Li₃H⁹⁺ as a rectangle: a lower bound from the local energy, built term by term

An electron moves around these fixed nuclei, with positions (x, y, z) in bohr:
  1: charge 1 at (0.92, 0.66, 0)
  2: charge 3 at (0.92, −0.34, 0)
  3: charge 3 at (−0.48, 0.66, 0)
  4: charge 3 at (−0.48, −0.34, 0)
E is the ground-state energy. In atomic units, without the constant repulsion between the nuclei, H = −∇²/2 + V, where V is the sum over the nuclei of −(charge)/(distance from the nucleus). Write Δ for ∇².
A variational calculation with many Gaussians gives E ≈ −10.948 (computed). The task is to prove a lower bound without a basis set.

Terms that are alike share a coefficient, and are written as sums:
  Σ is over all the nuclei
  Σ_A is over nucleus 1
  Σ_B is over nucleus 2
  Σ_C is over nucleus 3
  Σ_D is over nucleus 4
  Σ_K is over the pair (1, 2), 1.0 apart
  Σ_L is over the pair (3, 4), 1.0 apart
  Σ_M is over the pair (1, 3), 1.4 apart
  Σ_O is over the pair (1, 4), 1.7 apart
  Σ_P is over the pair (2, 3), 1.7 apart
Inside a sum, a is the electron's distance from the first nucleus and b from the second. So |∇a| = 1 and Δa = 2/a, and c = ∇a·∇b is the cosine of the angle between the directions to the two nuclei. Also r² = x² + y² + z².

The local energy of φ = exp(−S) is
  W = Hφ/φ = V + ΔS/2 − |∇S|²/2.
For any state ψ, integration by parts gives ⟨ψ|H − W|ψ⟩ = ∫|∇ψ − ψ∇φ/φ|²/2 ≥ 0, so E ≥ inf W (Barta's inequality). Here S must be finite inside the region. It may have cusps, but no kink across a surface, which would add a delta function to W. W is concave in the coefficients of S, so optimizing them is a convex problem with one constraint for each configuration, and only a few constraints are active. Adding a multiple of f to S changes W at the rate Δf/2 − ∇S·∇f. It can raise the best bound by at most its coefficient times the sum of these rates, weighted by the active constraints' Lagrange multipliers. Limits are for ε → 0⁺. Where W diverges, the constraint is that its leading coefficient is not negative, and the rates are those of that coefficient. The rates use the printed coefficients. Multipliers and optimized values are only computed. The multipliers add up to 1, apart from those where W diverges, and negligible ones are left out. “Proved” means that W ≥ the bound was verified for all configurations by interval arithmetic on boxes, with 1/r as a coordinate far away, and with each pole bounded through its coefficient. Proved bounds are rounded down, and the gaps and their percentages come from the bounds and E as printed.

Start with S = α Σ_A(a) + β Σ_B(a) + γ Σ_C(a) + δ Σ_D(a), a product of orbitals on all the nuclei. W's poles at the nuclei must not be negative, so α ≥ 1, β ≥ 3, γ ≥ 3 and δ ≥ 3. But far away all the ∇a are parallel, so |∇S|² tends to at least 100, and the best bound is only −50. S needs each cusp only near its own nucleus.

Each new term comes from a scan of simple ones, with additive constants sized from the variational calculation. Every candidate in turn is added, with all the coefficients roughly optimized, and one is picked by how close its bound comes to the computed E, with a penalty for a long formula. The other candidates shown are sampled afterwards, favouring those that gain, but leaving out any that beat it or nearly tie. Pairs of the candidates shown are tried too, though some may be skipped. A pair is kept only if it looks clearly better than those tried that include the term picked and have no tiny coefficient. The search also tries dropping a term that it added earlier. These tries are reported only when they are adopted.

Round 1. About 430 candidates are tried for a term ηf, including these:
  f = ln(Σ(exp(−2.5a))), for which, with m for the sum, ∇m = Σ((−2.5 exp(−2.5a))∇a), Δm = Σ((6.25 − 5/a) exp(−2.5a)) and Δf = Δm/m − |∇m|²/m².
  f = Σ_M(ln(0.5 + ab)), Δf = Σ_M(2a/(b(0.5 + ab)) + 2b/(a(0.5 + ab)) + 2c/(0.5 + ab) − a²/(0.5 + ab)² − b²/(0.5 + ab)² − 2abc/(0.5 + ab)²).
  f = Σ_P(ab/(0.5 + a + b)), Δf = Σ_P(2a/(b(0.5 + a + b)) + 2b/(a(0.5 + a + b)) + 2c/(0.5 + a + b) − 2a(2 + c)/(0.5 + a + b)² − 2b(2 + c)/(0.5 + a + b)² + 4ab(1 + c)/(0.5 + a + b)³).
  f = ln(Σ_A(exp(−4a)) + 2 Σ_B(exp(−4a)) + Σ_C(exp(−4a)) + Σ_D(exp(−4a))).
  f = Σ_P(ab/(a + b)), Δf = Σ_P(2a/(b(a + b)) + 2b/(a(a + b)) + 2c/(a + b) − 2a(2 + c)/(a + b)² − 2b(2 + c)/(a + b)² + 4ab(1 + c)/(a + b)³).
  f = Σ_D(1/(0.05 + a²)), Δf = Σ_D(8a²/(0.05 + a²)³ − 6/(0.05 + a²)²).
  f = Σ_P(1/(a + b)), Δf = Σ_P(−2/(a(a + b)²) − 2/(b(a + b)²) + 4(1 + c)/(a + b)³).
With all the coefficients optimized again:
  f | best η | bound
  ln(Σ(exp(−2.5a))) | −1.2 | −11.6
  Σ_M(ln(0.5 + ab)) | 1.0 | −34.1
  Σ_P(ab/(0.5 + a + b)) | 10 | −13.7
  ln(Σ_A(exp(−4a)) + 2 Σ_B(exp(−4a)) + Σ_C(exp(−4a)) + Σ_D(exp(−4a))) | −0.62 | −12.4
  Σ_P(ab/(a + b)) | 8.1 | −13.8
  Σ_D(1/(0.05 + a²)) | no gain (meaning under about 1% of what is left to gain)
  Σ_P(1/(a + b)) | −1.6 | −42.4
Keep ln(Σ(exp(−2.5a))), so that S = α Σ_A(a) + β Σ_B(a) + γ Σ_C(a) + δ Σ_D(a) + η ln(Σ(exp(−2.5a))).
With η = −1.24, δ = 0.29, γ = 0.36, β = 0.34 and α = −0.1, E ≥ −11.57 is proved, which leaves a gap of 0.62 to the computed E.
At the optimum, the active constraints are:
  (1) (−0.24, 0.06, 0.34), 0.58 from nucleus 4: multiplier 0.7
  (2) (−0.64, −0.42, 0), 0.18 from nucleus 4: multiplier 0.15
  (3) (−0.55, 0.85, 0), 0.20 from nucleus 3: multiplier 0.08
  (4) (1.1, −0.33, 0), 0.18 from nucleus 2: multiplier 0.07

Round 2. About 420 candidates are tried for a term ζf, including these:
  f = ln(Σ(a)), for which, with m for the sum, ∇m = Σ((1)∇a), Δm = Σ(2/a) and Δf = Δm/m − |∇m|²/m².
  f = Σ_O(1/(0.5 + ab)), Δf = Σ_O(−2a/(b(0.5 + ab)²) − 2b/(a(0.5 + ab)²) − 2c/(0.5 + ab)² + 2a²/(0.5 + ab)³ + 2b²/(0.5 + ab)³ + 4abc/(0.5 + ab)³).
  f = ln(Σ(exp(−6a))), for which, with m for the sum, ∇m = Σ((−6 exp(−6a))∇a), Δm = Σ((36 − 12/a) exp(−6a)) and Δf = Δm/m − |∇m|²/m².
  f = Σ_D(1/(0.2 + a²)), Δf = Σ_D(8a²/(0.2 + a²)³ − 6/(0.2 + a²)²).
  f = ln(Σ_A(exp(−3a)) + Σ_B(exp(−3a)) + Σ_C(exp(−3a)) + 10 Σ_D(exp(−3a))).
With all the coefficients optimized again:
  f | rates at (1), (2), (3), (4) | weighted sum | best ζ | bound
  ln(Σ(a)) | 0.45, −1.4, −1.5, −1.1 | −0.092 | −0.14 | −11.55
  Σ_O(1/(0.5 + ab)) | 0.51, 1.5, 1.4, 1.1 | 0.77 | 0.011 | −11.55
  ln(Σ(exp(−6a))) | 7.3, −11, −6.1, −11 | 2.2 | 0.018 | −11.54
  Σ_D(1/(0.2 + a²)) | 4.5, −21, 3.6, 1.7 | 0.41 | no gain
  ln(Σ_A(exp(−3a)) + Σ_B(exp(−3a)) + Σ_C(exp(−3a)) + 10 Σ_D(exp(−3a))) | 0.14, −5.6, 1.1, −2.8 | −0.85 | −0.21 | −11.42
Keep ln(Σ_A(exp(−3a)) + Σ_B(exp(−3a)) + Σ_C(exp(−3a)) + 10 Σ_D(exp(−3a))), so that S = α Σ_A(a) + β Σ_B(a) + γ Σ_C(a) + δ Σ_D(a) + η ln(Σ(exp(−2.5a))) + ζ ln(Σ_A(exp(−3a)) + Σ_B(exp(−3a)) + Σ_C(exp(−3a)) + 10 Σ_D(exp(−3a))).
With ζ = −0.2, η = −1.05, δ = 0.13, γ = 0.4, β = 0.24 and α = −0.04, E ≥ −11.43 is proved, which leaves a gap of 0.48.
At the optimum, the active constraints are:
  (1) (−0.12, 0.22, 0.29), 0.64 from nucleus 3: multiplier 0.59
  (2) (−0.71, 0.72, 0), 0.24 from nucleus 3: multiplier 0.2
  (3) (−0.57, −0.48, 0), 0.17 from nucleus 4: multiplier 0.13
  (4) (−0.21, 0.5, 0.31), 0.44 from nucleus 3: multiplier 0.05
  (5) (1.1, −0.35, 0), 0.18 from nucleus 2: multiplier 0.03

Round 3. About 410 candidates are tried for a term κf, including these:
  f = x²/(0.2 + r²), Δf = 2/(0.2 + r²) − 14x²/(0.2 + r²)² + 8r²x²/(0.2 + r²)³.
  f = Σ_M(b/(0.1 + a)), Δf = Σ_M(2/(b(0.1 + a)) − 2b/(a(0.1 + a)²) − 2c/(0.1 + a)² + 2b/(0.1 + a)³).
  f = Σ_K(ln(a + b)), Δf = Σ_K(2/(a(a + b)) + 2/(b(a + b)) − 2(1 + c)/(a + b)²).
  f = Σ_M(ln(0.05 + (a − b)²)), Δf = Σ_M(4(a − b)/(a(0.05 + (a − b)²)) − 4(a − b)/(b(0.05 + (a − b)²)) + 4(1 − c)/(0.05 + (a − b)²) + 8(a − b)²(c − 1)/(0.05 + (a − b)²)²).
  f = ln(Σ(exp(−1.5a))), for which, with m for the sum, ∇m = Σ((−1.5 exp(−1.5a))∇a), Δm = Σ((2.25 − 3/a) exp(−1.5a)) and Δf = Δm/m − |∇m|²/m².
  f = ln(Σ_A(exp(−4a)) + Σ_B(exp(−4a)) + 0.1 Σ_C(exp(−4a)) + Σ_D(exp(−4a))).
With all the coefficients optimized again:
  f | rates at (1), (2), (3), (4), (5) | weighted sum | best κ | bound
  x²/(0.2 + r²) | 3.0, −1.9, −0.97, 2.1, −2.0 | 1.3 | 0.053 | −11.38
  Σ_M(b/(0.1 + a)) | 0.19, 0.30, −0.39, 0.18, −1.3 | 0.091 | no gain
  Σ_K(ln(a + b)) | 0.81, −1.8, −1.5, 0.67, 0.42 | −0.031 | no gain
  Σ_M(ln(0.05 + (a − b)²)) | −1.7, −4.7, −2.3, −0.66, −6.4 | −2.5 | −0.0072 | −11.41
  ln(Σ(exp(−1.5a))) | 0.0321, 0.513, −1.15, 0.255, −0.909 | −0.042 | −0.35 | −11.41
  ln(Σ_A(exp(−4a)) + Σ_B(exp(−4a)) + 0.1 Σ_C(exp(−4a)) + Σ_D(exp(−4a))) | 3.2, 1.5, −8.8, 4.6, −6.7 | 1.1 | 0.14 | −11.34
Keep ln(Σ_A(exp(−4a)) + Σ_B(exp(−4a)) + 0.1 Σ_C(exp(−4a)) + Σ_D(exp(−4a))), so that S = α Σ_A(a) + β Σ_B(a) + γ Σ_C(a) + δ Σ_D(a) + η ln(Σ(exp(−2.5a))) + ζ ln(Σ_A(exp(−3a)) + Σ_B(exp(−3a)) + Σ_C(exp(−3a)) + 10 Σ_D(exp(−3a))) + κ ln(Σ_A(exp(−4a)) + Σ_B(exp(−4a)) + 0.1 Σ_C(exp(−4a)) + Σ_D(exp(−4a))).
With κ = 0.14, ζ = −0.4, η = −1.09, δ = 0.009, γ = 0.38, β = 0.2 and α = −0.04, E ≥ −11.35 is proved, which leaves a gap of 0.40.

Round 4. About 410 candidates are tried for a term νf, including these:
  f = (x³ − 3xy²)/(0.5 + r²)², Δf = −36x³/(0.5 + r²)³ + 108xy²/(0.5 + r²)³ + 24r²x³/(0.5 + r²)⁴ − 72r²xy²/(0.5 + r²)⁴.
  f = Σ_O((a − b)²/(a + b)²), Δf = Σ_O(4(a − b)/(a(a + b)²) − 4(a − b)/(b(a + b)²) + 4(1 − c)/(a + b)² − 4(a − b)²/(a(a + b)³) − 4(a − b)²/(b(a + b)³) + 12(1 + c)(a − b)²/(a + b)⁴).
  f = Σ_K(ln(0.2 + (a − b)²)), Δf = Σ_K(4(a − b)/(a(0.2 + (a − b)²)) − 4(a − b)/(b(0.2 + (a − b)²)) + 4(1 − c)/(0.2 + (a − b)²) + 8(a − b)²(c − 1)/(0.2 + (a − b)²)²).
  f = Σ_L(a/(1 + b)), Δf = Σ_L(2/(a(1 + b)) − 2a/(b(1 + b)²) − 2c/(1 + b)² + 2a/(1 + b)³).
  f = Σ_L(1/(a² + b²)), Δf = Σ_L(−12/(a² + b²)² + 8a²/(a² + b²)³ + 8b²/(a² + b²)³ + 16abc/(a² + b²)³).
  f = Σ_L(1/(a + b)), Δf = Σ_L(−2/(a(a + b)²) − 2/(b(a + b)²) + 4(1 + c)/(a + b)³).
With all the coefficients optimized again:
  f | best ν | bound
  (x³ − 3xy²)/(0.5 + r²)² | no gain
  Σ_O((a − b)²/(a + b)²) | 0.059 | −11.31
  Σ_K(ln(0.2 + (a − b)²)) | no gain
  Σ_L(a/(1 + b)) | −0.19 | −11.32
  Σ_L(1/(a² + b²)) | 0.013 | −11.31
  Σ_L(1/(a + b)) | 0.093 | −11.27
Keep Σ_L(1/(a + b)), so that S = α Σ_A(a) + β Σ_B(a) + γ Σ_C(a) + δ Σ_D(a) + η ln(Σ(exp(−2.5a))) + ζ ln(Σ_A(exp(−3a)) + Σ_B(exp(−3a)) + Σ_C(exp(−3a)) + 10 Σ_D(exp(−3a))) + κ ln(Σ_A(exp(−4a)) + Σ_B(exp(−4a)) + 0.1 Σ_C(exp(−4a)) + Σ_D(exp(−4a))) + ν Σ_L(1/(a + b)).
With ν = 0.09, κ = 0.12, ζ = −0.41, η = −1.07, δ = −0.03, γ = 0.45, β = 0.24 and α = −0.06, E ≥ −11.28 is proved, which leaves a gap of 0.33.
At the optimum, the active constraints with the largest multipliers, apart from those where W diverges, are:
  (1) (−0.25, 0.08, 0.33), 0.58 from nucleus 4: multiplier 0.34
  (2) (−0.75, 0.64, 0), 0.27 from nucleus 3: multiplier 0.2
  (3) (0.01, 0.61, 0.15), 0.51 from nucleus 3: multiplier 0.15
  (4) (−0.28, 0.11, 0), 0.49 from nucleus 4: multiplier 0.13

Round 5. About 400 candidates are tried for a term τf, including these:
  f = Σ_O(ln(0.2 + ab)), Δf = Σ_O(2a/(b(0.2 + ab)) + 2b/(a(0.2 + ab)) + 2c/(0.2 + ab) − a²/(0.2 + ab)² − b²/(0.2 + ab)² − 2abc/(0.2 + ab)²).
  f = ln(Σ_A(exp(−4a)) + 10 Σ_B(exp(−4a)) + Σ_C(exp(−4a)) + Σ_D(exp(−4a))).
  f = ln(Σ_A(exp(−4a)) + Σ_B(exp(−4a)) + 30 Σ_C(exp(−4a)) + Σ_D(exp(−4a))).
  f = Σ_O(ln(0.05 + ab)), Δf = Σ_O(2a/(b(0.05 + ab)) + 2b/(a(0.05 + ab)) + 2c/(0.05 + ab) − a²/(0.05 + ab)² − b²/(0.05 + ab)² − 2abc/(0.05 + ab)²).
  f = Σ_P(a/(0.1 + b)), Δf = Σ_P(2/(a(0.1 + b)) − 2a/(b(0.1 + b)²) − 2c/(0.1 + b)² + 2a/(0.1 + b)³).
With all the coefficients optimized again:
  f | best τ | bound
  Σ_O(ln(0.2 + ab)) | no gain
  ln(Σ_A(exp(−4a)) + 10 Σ_B(exp(−4a)) + Σ_C(exp(−4a)) + Σ_D(exp(−4a))) | 0.071 | −11.23
  ln(Σ_A(exp(−4a)) + Σ_B(exp(−4a)) + 30 Σ_C(exp(−4a)) + Σ_D(exp(−4a))) | −0.041 | −11.21
  Σ_O(ln(0.05 + ab)) | no gain
  Σ_P(a/(0.1 + b)) | 0.00086 | −11.26
Keep ln(Σ_A(exp(−4a)) + Σ_B(exp(−4a)) + 30 Σ_C(exp(−4a)) + Σ_D(exp(−4a))), so that S = α Σ_A(a) + β Σ_B(a) + γ Σ_C(a) + δ Σ_D(a) + η ln(Σ(exp(−2.5a))) + ζ ln(Σ_A(exp(−3a)) + Σ_B(exp(−3a)) + Σ_C(exp(−3a)) + 10 Σ_D(exp(−3a))) + κ ln(Σ_A(exp(−4a)) + Σ_B(exp(−4a)) + 0.1 Σ_C(exp(−4a)) + Σ_D(exp(−4a))) + ν Σ_L(1/(a + b)) + τ ln(Σ_A(exp(−4a)) + Σ_B(exp(−4a)) + 30 Σ_C(exp(−4a)) + Σ_D(exp(−4a))).
With τ = −0.04, ν = 0.12, κ = 0.1, ζ = −0.38, η = −1.014, δ = 0.04, γ = 0.39, β = 0.23 and α = −0.05, E ≥ −11.23 is proved, which leaves a gap of 0.28.

In all, S = −0.05 Σ_A(a) + 0.23 Σ_B(a) + 0.39 Σ_C(a) + 0.04 Σ_D(a) − 1.014 ln(Σ(exp(−2.5a))) − 0.38 ln(Σ_A(exp(−3a)) + Σ_B(exp(−3a)) + Σ_C(exp(−3a)) + 10 Σ_D(exp(−3a))) + 0.1 ln(Σ_A(exp(−4a)) + Σ_B(exp(−4a)) + 0.1 Σ_C(exp(−4a)) + Σ_D(exp(−4a))) + 0.12 Σ_L(1/(a + b)) − 0.04 ln(Σ_A(exp(−4a)) + Σ_B(exp(−4a)) + 30 Σ_C(exp(−4a)) + Σ_D(exp(−4a)))
gives E ≥ −11.23. The gap is 2.6% of the binding energy, −E.